Cutting planes from counting electrons and coupling spins: 5 electrons in 7 orbitals of HBe···H···SiH₃ with H1 1.29 Å from Be and 2.75 Å from Si

The reacting complex HBe···H···SiH₃, with H1 1.29 Å from Be and 2.75 Å from Si, in a straight line. Its heavy atoms lie along y. Bond lengths in Å: Be–H3 1.28. We keep 5 electrons in 7 delocalized ROHF/6-31G* orbitals of the doublet, named by their main parts, and freeze the other 18. Filled in the mean field: 1 = σ(H1–Be) + σ(Be–H3), 2 = σ(H1–Be) − σ(Be–H3). Half filled: 3 = sp(Si). Empty: 4 = px(Be), 5 = pz(Be), 6 = σ*(H1–Be) − σ*(Be–H3), 7 = σ*(H1–Be) + σ*(Be–H3).

H = Σ h_pq E_pq + ½ Σ (pq|rs)(E_pq E_rs − δ_qr E_ps), where E_pq = a_p†a_q + b_p†b_q, and a and b annihilate up and down electrons. Our bounds are for this finite model, defined by these rounded integrals, with h_pq = h_qp, (pq|rs) = (qp|rs) = (rs|pq) and all others zero. Repulsion integrals under 8 were replaced by their mean field. All energies are in millihartree.
h11 = −1727, h22 = −1695, h33 = −1010, h44 = −1287, h55 = −1287, h66 = −1161, h77 = −776, h12 = −51, h13 = 45, h16 = −64, h17 = −25, h23 = 42, h26 = −28, h27 = −56, h36 = −45, h37 = −1, h67 = −40
(11|11) = 399, (11|22) = 400, (11|33) = 181, (11|44) = 332, (11|55) = 332, (11|66) = 377, (11|77) = 403, (22|22) = 428, (22|33) = 168, (22|44) = 323, (22|55) = 323, (22|66) = 384, (22|77) = 421, (33|33) = 411, (33|44) = 152, (33|55) = 152, (33|66) = 169, (33|77) = 171, (44|44) = 365, (44|55) = 326, (44|66) = 326, (44|77) = 328, (55|55) = 365, (55|66) = 326, (55|77) = 328, (66|66) = 379, (66|77) = 399, (77|77) = 441
(12|12) = 160, (13|13) = 8, (14|14) = 42, (15|15) = 42, (16|16) = 65, (17|17) = 53, (24|24) = 14, (25|25) = 14, (26|26) = 74, (27|27) = 72, (45|45) = 19, (46|46) = 46, (47|47) = 12, (56|56) = 46, (57|57) = 12, (67|67) = 132
(11|12) = 28, (11|13) = −25, (11|16) = 36, (11|17) = 10, (11|23) = −26, (11|26) = 15, (11|27) = 25, (11|36) = 11, (11|67) = 23, (22|12) = −29, (22|13) = −20, (22|16) = 51, (22|23) = −26, (22|26) = −18, (22|27) = 42, (22|36) = 12, (22|67) = −25, (33|12) = 53, (33|13) = 20, (33|16) = 16, (33|17) = 16, (33|23) = 22, (33|26) = 27, (33|27) = 10, (33|36) = −19, (33|67) = 42, (44|13) = −22, (44|16) = −30, (44|23) = −19, (44|27) = −28, (44|36) = 17, (44|37) = 10, (55|13) = −22, (55|16) = −30, (55|23) = −19, (55|27) = −28, (55|36) = 17, (55|37) = 10, (66|13) = −21, (66|16) = 37, (66|23) = −23, (66|27) = 40, (66|36) = 12, (77|13) = −23, (77|16) = 54, (77|23) = −27, (77|27) = 50, (77|36) = 11
(12|13) = −13, (12|16) = 11, (12|17) = 47, (12|26) = 89, (12|36) = −9, (12|67) = 135, (13|67) = −10, (14|46) = −41, (15|56) = −41, (16|17) = 10, (16|27) = 62, (16|67) = 9, (17|26) = 56, (17|67) = 58, (24|47) = −11, (25|57) = −11, (26|27) = −11, (26|67) = 89, (27|37) = −8, (36|67) = −9

How far can a lower bound on the energy E of the lowest doublet be raised by linear inequalities that can be derived by hand, with no new matrix conditions? The variational 2-RDM (two-electron reduced density matrix) lower bound, or bootstrap, is a semidefinite program. Its unknowns are the one- and two-body moments (expectation values), and it minimizes ⟨H⟩ under conditions that the true state meets. The moments that it finds, the minimizer, need not be those of any state. They can be taken real, and averaged over spin rotations and the changes of orbitals' signs that leave H unchanged. For an open shell, averaging over rotations makes the program smaller but the bound weaker. We start with the sum rules ⟨N⟩ = 5, ⟨E_pq N⟩ = 5⟨E_pq⟩ and ⟨S²⟩ = ¾, and with ⟨O†O⟩ ≥ 0 for every O that removes two electrons (the P condition), adds two (Q) or moves one (G). At each step we try several further conditions, and keep the cheapest that gains at least three quarters as much as the best.

For orbital 1, say, n1 = E11, m1 = 2 − n1, q1 = n1 − 1, S1 is its spin, and z1, s1 and d1 project on zero, single and double occupation. A configuration lists the number of electrons in each orbital. The upper bound comes from a trial state, here the lowest doublet eigenvector, at −5084.006. Its main configurations, with their weights rounded down, are 2210000 97.7%, 1110011 0.64%, 2010020 0.53%, 0212000 0.25%, 0210200 0.25%, 0210020 0.24%. Numbers are computed in floating point unless they are called proved. Proved bounds are rounded outwards. Unproved energies and gains can be off by 1 in their last digit, as we round them so that they add up. Working uses the printed numbers, an expectation value given without working uses the unrounded moments, and a 0 may be a small number rounded.

Step 1. P, Q and G give −5086.804, which leaves a gap of 2.798. We show a few of the moments, rounded, in units of 10⁻⁴. We mostly pick ones that differ a lot from the trial state's, or that a test below depends on.
moment | meaning | trial state | minimizer
z2 | orbital 2 empty | 70 | 87
m1m2 | holes in orbital 1 times holes in orbital 2 | 72 | 283
S2·S3 | spin correlation of orbital 2 and sp(Si) | 0 | −134
S3·S6 | spin correlation of sp(Si) and orbital 6 | 0 | 53
S3·S7 | spin correlation of sp(Si) and orbital 7 | 0 | 20
E21² | a pair from orbital 1 to orbital 2 | 93 | 103
E41² | a pair from orbital 1 to px(Be) | −1008 | −1323
Against the trial state, the minimizer changes the terms of H that move no electrons by +3.94. Among the others, it saves most on moving a pair from orbital 1 to px(Be) (−1.32), then a pair from orbital 1 to pz(Be) (−1.32), then an electron from orbital 2 to sp(Si) (−1.32).

To find the numbered tests, we scan thousands of simple inequalities at the minimizer, and pick a few that it breaks, favouring short ones with a large estimated gain. For contrast, we sometimes add one that it meets.

(1) An odd number of electrons in sp(Si) leaves a net spin. With Y = q3 and T = S3 − 2 S6 − 2 S7, Y + 2Tz is odd, so its square is at least 1, and averaging over rotations gives 3Y² + 4T² ≥ 3.
⟨Y²⟩ = ⟨1 − s3⟩ = 10000 − 9936 = 64
⟨T²⟩ = ⟨¾ s3 + 3 s6 + 3 s7 − 4 S3·S6 − 4 S3·S7 + 8 S6·S7⟩ = ¾(9936) + 3(89) + 3(69) − 4(53) − 4(20) + 8(−54) = 7202
⟨3Y² + 4T² − 3⟩ = 3(64) + 4(7202) − 30000 = −1000, which is impossible. The trial state gives 83.

(2) An orbital that is empty or doubly occupied acts as a spin ½ (Anderson's pseudospin), which adding a pair flips. W = ¼[(n1 − 1)(n2 − 1) + (E12² + E21²)] is a product of the pseudospins of orbitals 1 and 2. It is ¼ or −¾ if neither is singly occupied, and otherwise 0. So W ≤ ¼(1 − s2).
⟨¼(1 − s2) − W⟩ = ⟨¼ m1 + ½ z2 − ¼ m1m2 − ½ E21²⟩ = ¼(253) + ½(87) − ¼(283) − ½(103) = −15.5, which is impossible. The trial state gives 30. Mixing in 15.5/45.5 ≈ 34% of the trial state would repair it, so alone it can close at most that much of the gap.

(3) The spin of sp(Si) can couple to orbital 2 only while that holds one electron, and S2·S3 is −¾ in a singlet and ¼ in a triplet. So S2·S3 ≥ −¾ s2.
⟨¾ s2 + S2·S3⟩ = ¾(92) + (−134) = −65, which is impossible. The trial state gives 49. So alone it can close at most 65/114 ≈ 57% of the gap.

A triangle inequality says that the probabilities of an occupation pattern on three spin orbitals and of its opposite have a nonnegative sum.
A condition's cost is its number of Lagrange multipliers: one for an equation or inequality, and r(r + 1)/2 for each spin block with r rows, which makes 3724 for P, Q and G. Its gain is the rise in the bound when we add it and solve again.
condition | cost | gain
(1) alone | 1 | 0.090
(2) alone | 1 | 0.090
(3) alone | 1 | 0.059
(1), (2) and (3) | 3 | 0.219
(2) for every choice of orbitals | 42 | 0.094
(3) for every choice of orbitals | 42 | 0.085
(1) for every choice of orbitals | 105 | 0.128
all triangle inequalities | 728 | 0.142
We keep (1), (2) and (3), and the gap falls to 2.579.

Step 2.
moment | meaning | trial state | minimizer
q3 | excess electrons in sp(Si) | 0 | −58
z1 | orbital 1 empty | 85 | 120
m1m2 | holes in orbital 1 times holes in orbital 2 | 72 | 265
S2·S3 | spin correlation of orbital 2 and sp(Si) | 0 | −50
E41² | a pair from orbital 1 to px(Be) | −1008 | −1306

(4) An odd number of electrons in orbital 1, px(Be) and pz(Be) leaves a net spin. With Y = m1 − 2 q3 − n4 − n5 − 1 and T = S1 + S4 + S5, Y + 2Tz is odd, so 3Y² + 4T² ≥ 3.
⟨Y²⟩ = ⟨5 − m1 + 4 q3 + 3 n4 + 3 n5 + 2 z1 − 4 s3 + 2 d4 + 2 d5 − 4 m1q3 − 2 m1n4 − 2 m1n5 + 4 q3n4 + 4 q3n5 + 2 n4n5⟩ = 50000 − 254 + 4(−58) + 3(94) + 3(94) + 2(120) − 4(9938) + 2(45) + 2(45) − 4(8) − 2(181) − 2(181) + 4(−14) + 4(−14) + 2(4) = 9886
⟨T²⟩ = ⟨¾ s1 + ¾ s4 + ¾ s5 + 2 S1·S4 + 2 S1·S5 + 2 S4·S5⟩ = ¾(13) + ¾(4) + ¾(4) + 2(−1) + 2(−1) + 2(1) = 13.75
⟨3Y² + 4T² − 3⟩ = 3(9886) + 4(13.75) − 30000 = −287, which is impossible. The trial state gives 25.7.

(5) W = S1·S6 − 3 S1·S7 vanishes unless orbital 1 has an unpaired electron. If only orbital 6 has one too, W ≥ −¾, and if only 7 has, W ≥ −¾. If both have, W is −½ in the quartet and ½ ± ½√13 in the doublets. So, rounding down, W ≥ −(11/8) s1.
⟨(11/8) s1 + S1·S6 − 3 S1·S7⟩ = (11/8)(13) + (−11) − 3(10) ≈ −23.1, which is impossible. The trial state gives 73. So alone it can close at most 23.1/96.1 ≈ 24% of the gap.

condition | cost | gain
(4) alone | 1 | 0.027
(5) alone | 1 | 0.033
(5) for every choice of orbitals | 210 | 0.145
all triangle inequalities | 728 | 0.072
We keep (5) for every choice of orbitals, and the gap falls to 2.434.

Step 3. The unit is now 10⁻⁵.
moment | meaning | trial state | minimizer
q3 | excess electrons in sp(Si) | −5 | −574
z1 | orbital 1 empty | 846 | 1186
S2·S3 | spin correlation of orbital 2 and sp(Si) | −2 | −452
S3·S7 | spin correlation of sp(Si) and orbital 7 | 1 | 139
E41² | a pair from orbital 1 to px(Be) | −10079 | −12858

(6) Let T = S6 + S7, the spin of orbitals 6 and 7, and R = S − T. They must couple to spin ½, so T·S = ½(S² + T² − R²) is 0 if T² = 0, and otherwise has these ranges: T² = ¾, −¼ to ¾; T² = 2, −½ to 1. So T² − T·S ≥ 0.
⟨T·R⟩ = ⟨S1·S6 + S2·S6 + S3·S6 + S4·S6 + S5·S6 + S1·S7 + S2·S7 + S3·S7 + S4·S7 + S5·S7⟩ = −66 + 121 + (−7) + 18 + 18 + 65 + (−97) + 139 + 12 + 12 = 215
With T·S = T² + T·R, ⟨T² − T·S⟩ = ⟨−T·R⟩ = −215, which is impossible. The trial state gives 51. So alone it can close at most 215/266 ≈ 81% of the gap.

(7) The spin of orbital 7 can couple to orbital 1 only while that holds one electron. So S1·S7 ≤ ¼ s1.
⟨¼ s1 − S1·S7⟩ = ¼(191) − 65 = −17.25, which is impossible. The trial state gives 128. So alone it can close at most 17.25/145.25 ≈ 12% of the gap.

(8) An odd number of electrons in orbital 1, px(Be) and pz(Be) leaves a net spin. With Y = m1 − 2 q3 − n4 − n5 − 1 and T = S1 − S4 + S5, Y + 2Tz is odd, so 3Y² + 4T² ≥ 3.
⟨Y²⟩ = ⟨5 − m1 + 4 q3 + 3 n4 + 3 n5 + 2 z1 − 4 s3 + 2 d4 + 2 d5 − 4 m1q3 − 2 m1n4 − 2 m1n5 + 4 q3n4 + 4 q3n5 + 2 n4n5⟩ = 500000 − 2562 + 4(−574) + 3(922) + 3(922) + 2(1186) − 4(99387) + 2(439) + 2(439) − 4(119) − 2(1754) − 2(1754) + 4(−137) + 4(−137) + 2(44) = 98754
⟨T²⟩ = ⟨¾ s1 + ¾ s4 + ¾ s5 − 2 S1·S4 + 2 S1·S5 − 2 S4·S5⟩ = ¾(191) + ¾(44) + ¾(44) − 2(−6) + 2(−6) − 2(11) ≈ 187
⟨3Y² + 4T² − 3⟩ = 3(98754) + 4(187) − 300000 = −2990, which is impossible. The trial state gives 257.

(9) Let T = S2 + S3 + S5, the spin of orbital 2, sp(Si) and pz(Be), and X = s3 − s2 − s5. If just 3 is singly occupied, X = 1 and a spin is left over, so T² ≥ ¾. Otherwise X ≤ 0. So T² ≥ ¾X.
⟨T² − ¾X⟩ = ⟨(3/2) s2 + (3/2) s5 + 2 S2·S3 + 2 S2·S5 + 2 S3·S5⟩ = (3/2)(602) + (3/2)(44) + 2(−452) + 2(18) + 2(18) = 137, so it holds. The trial state gives 984.

condition | cost | gain
(6) alone | 1 | 0.058
(7) alone | 1 | 0.017
(8) alone | 1 | 0.024
(4) alone | 1 | 0.024
(6), (7) and (8) | 3 | 0.083
(6) for every choice of orbitals | 21 | 0.063
(7) for every choice of orbitals | 42 | 0.033
(9) for every choice of orbitals | 105 | 0.000
all triangle inequalities | 728 | 0.012
We keep (6), (7) and (8), and the gap falls to 2.351.

One more scan finds no promising inequality that differs much from the earlier tests, so we stop.

Erdahl's T1 condition is ⟨O†O + OO†⟩ ≥ 0 for any sum O of products of three annihilators. The three-body terms cancel. T2 is like T1, but for products of a creator followed by two annihilators. T2′ extends T2 by letting each of its two squares add its own single annihilators, on any of the same orbitals, to O.
These three additions cost 216, and close 16% of the gap. Leaving out each addition in turn would lose 0.100, 0.140 and 0.083. For comparison, P, Q and G would leave 1.041 with all of T1 at a cost of 6958, or 0.021 with all of T2′ at a cost of 74781. On top of all of T2′, our inequalities would add next to nothing.

For the member of the multiplet with Sz = S, which S₊ annihilates, instead of the average over rotations, P, Q and G alone would cost 10675 and leave an energy gap of 1.460.

For the conditions that we kept, the Lagrange multipliers write H as a constant plus terms with nonnegative expectation values (a sum-of-squares certificate, too long to print). Rounding them and the trial state, checking in exact arithmetic and rounding the result outwards proves −5086.357 ≤ E ≤ −5084.006.
Evaluating the certificate in the trial state shows where the remaining gap is, rounded so as to add up: 0.291 in P, 0.396 in Q, 1.204 in G, 0.241 in (1), (2) and (3), 0.031 in (5) for every choice of orbitals and 0.188 in (6), (7) and (8).